Concavity in a coupling for hard-core bosons on a square antiprism

The bonds ⟨ij⟩ are 1–2, 1–3, 1–7, 1–8, 2–3, 2–4, 2–8, 3–4, 3–5, 4–5, 4–6, 5–6, 5–7, 6–7, 6–8, 7–8. N bosons, at most one to a site, have H = Σ [V nᵢnⱼ − t(bᵢ†bⱼ + bⱼ†bᵢ)]. Bound the lowest eigenvalue E(V) over the whole range given, and at its midpoint the ground-state mean O of dH/dV, which is Σ nᵢnⱼ.
  (a) N = 2; t = 1; −2 ≤ V ≤ 0
  (b) N = 2; t = 2; −1 ≤ V ≤ 3
  (c) N = 2; t = 1; 1 ≤ V ≤ 3
  (d) N = 2; t = 1; −3 ≤ V ≤ 1

Bounds are rounded outwards (lower ones down, upper ones up). Percentages come from the rounded numbers as printed.

(a) No off-diagonal element is positive, so by Perron–Frobenius some ground state is nonnegative and has every symmetry. Up to the site permutations (1 2 3 4 5 6 7 8) and (1 3)(4 8)(5 7), the amplitudes (with their weights) are ψ₁ on 11000000 (8), ψ₂ on 10100000 (8), ψ₃ on 10010000 (8), ψ₄ on 10001000 (4). The weight w counts the configurations that share an amplitude. H is symmetric for the squared norm Σ wψ², and ⟨H⟩ = Σ wψ(Hψ)/Σ wψ². On the amplitudes, H acts as
  (Hψ)₁ = (−2 + V)ψ₁ − 2ψ₂ − 2ψ₃
  (Hψ)₂ = −2ψ₁ + Vψ₂ − 2ψ₃ − 2ψ₄
  (Hψ)₃ = −2ψ₁ − 2ψ₂ − 2ψ₃ − 2ψ₄
  (Hψ)₄ = −4ψ₂ − 4ψ₃

For any positive ψ, the lowest level is a weighted average of the entry-by-entry ratios Hψ/ψ, as the overlap of ψ with that nonnegative ground state shows. So the least ratio is a lower bound (Barta). Barta's bound at the two ends:
  at V = −2, ψ = (1, 1, 1, 1) gives Hψ = (−8, −8, −8, −8) and E ≥ −8
  at V = 0, ψ = (42, 46, 59, 60) gives Hψ = (−294, −322, −414, −420) and E ≥ −414/59 ≥ −7.02
A minimum of linear functions is concave, so in between E lies above the chord through these bounds: E ≥ −7.02 + 0.49V.

The trial state (13, 13, 15, 15) gives
  E ≤ [−8528 − 8944 − 13440 − 6720 + (1352 + 1352)V]/(1352 + 1352 + 1800 + 900) = (−37632 + 2704V)/5404,
so −7.510 ≤ E(−1) ≤ −7.46. The midpoint's ground state is a trial state at both ends, so E(midpoint ± s) ≤ E(midpoint) ± sO. Thus (−7.02 + 7.46) ≤ O ≤ (−7.46 + 8), or 0.440 ≤ O ≤ 0.540. Numerically (uncertified) E(−1) ≈ −7.466 and O ≈ 0.497, so the range is 20% of |O|.

(b) Now
  (Hψ)₁ = (−4 + V)ψ₁ − 4ψ₂ − 4ψ₃
  (Hψ)₂ = −4ψ₁ + Vψ₂ − 4ψ₃ − 4ψ₄
  (Hψ)₃ = −4ψ₁ − 4ψ₂ − 4ψ₃ − 4ψ₄
  (Hψ)₄ = −8ψ₂ − 8ψ₃

Barta's bound at the two ends:
  at V = −1, ψ = (41, 44, 53, 54) gives Hψ = (−593, −636, −768, −776) and E ≥ −768/53 ≥ −14.50
  at V = 3, ψ = (24, 28, 43, 44) gives Hψ = (−308, −360, −556, −568) and E ≥ −556/43 ≥ −12.94
The chord gives E ≥ −14.11 + 0.39V.

The trial state (9, 10, 14, 14) gives
  E ≤ [−9504 − 11840 − 21056 − 10752 + (648 + 800)V]/(648 + 800 + 1568 + 784) = (−53152 + 1448V)/3800,
so −13.720 ≤ E(1) ≤ −13.6. The ends then give (−12.94 + 13.6)/2 ≤ O ≤ (−13.6 + 14.5)/2, or 0.330 ≤ O ≤ 0.450. Numerically E(1) ≈ −13.608 and O ≈ 0.388, so the range is 31% of |O|.

(c) Now
  (Hψ)₁ = (−2 + V)ψ₁ − 2ψ₂ − 2ψ₃
  (Hψ)₂ = −2ψ₁ + Vψ₂ − 2ψ₃ − 2ψ₄
  (Hψ)₃ = −2ψ₁ − 2ψ₂ − 2ψ₃ − 2ψ₄
  (Hψ)₄ = −4ψ₂ − 4ψ₃

Barta's bound at the two ends:
  at V = 1, ψ = (27, 31, 45, 46) gives Hψ = (−179, −205, −298, −304) and E ≥ −179/27 ≥ −6.63
  at V = 3, ψ = (19, 23, 42, 43) gives Hψ = (−111, −139, −254, −260) and E ≥ −127/21 ≥ −6.05
The chord gives E ≥ −6.92 + 0.29V.

The trial state (5, 6, 10, 10) gives
  E ≤ [−1680 − 2400 − 4960 − 2560 + (200 + 288)V]/(200 + 288 + 800 + 400) = (−11600 + 488V)/1688,
so −6.340 ≤ E(2) ≤ −6.29. The ends then give (−6.05 + 6.29) ≤ O ≤ (−6.29 + 6.63), or 0.240 ≤ O ≤ 0.340. Numerically E(2) ≈ −6.295 and O ≈ 0.294, so the range is 34% of |O|.

(d) Now
  (Hψ)₁ = (−2 + V)ψ₁ − 2ψ₂ − 2ψ₃
  (Hψ)₂ = −2ψ₁ + Vψ₂ − 2ψ₃ − 2ψ₄
  (Hψ)₃ = −2ψ₁ − 2ψ₂ − 2ψ₃ − 2ψ₄
  (Hψ)₄ = −4ψ₂ − 4ψ₃

Barta's bound at the two ends:
  at V = −3, ψ = (53, 51, 45, 45) gives Hψ = (−457, −439, −388, −384) and E ≥ −457/53 ≥ −8.63
  at V = 1, ψ = (27, 31, 45, 46) gives Hψ = (−179, −205, −298, −304) and E ≥ −179/27 ≥ −6.63
The chord gives E ≥ −7.13 + 0.5V.

The trial state (13, 13, 15, 15) gives
  E ≤ [−8528 − 8944 − 13440 − 6720 + (1352 + 1352)V]/(1352 + 1352 + 1800 + 900) = (−37632 + 2704V)/5404,
so −7.630 ≤ E(−1) ≤ −7.46. The ends then give (−6.63 + 7.46)/2 ≤ O ≤ (−7.46 + 8.63)/2, or 0.415 ≤ O ≤ 0.585. Numerically E(−1) ≈ −7.466 and O ≈ 0.497, so the range is 34% of |O|.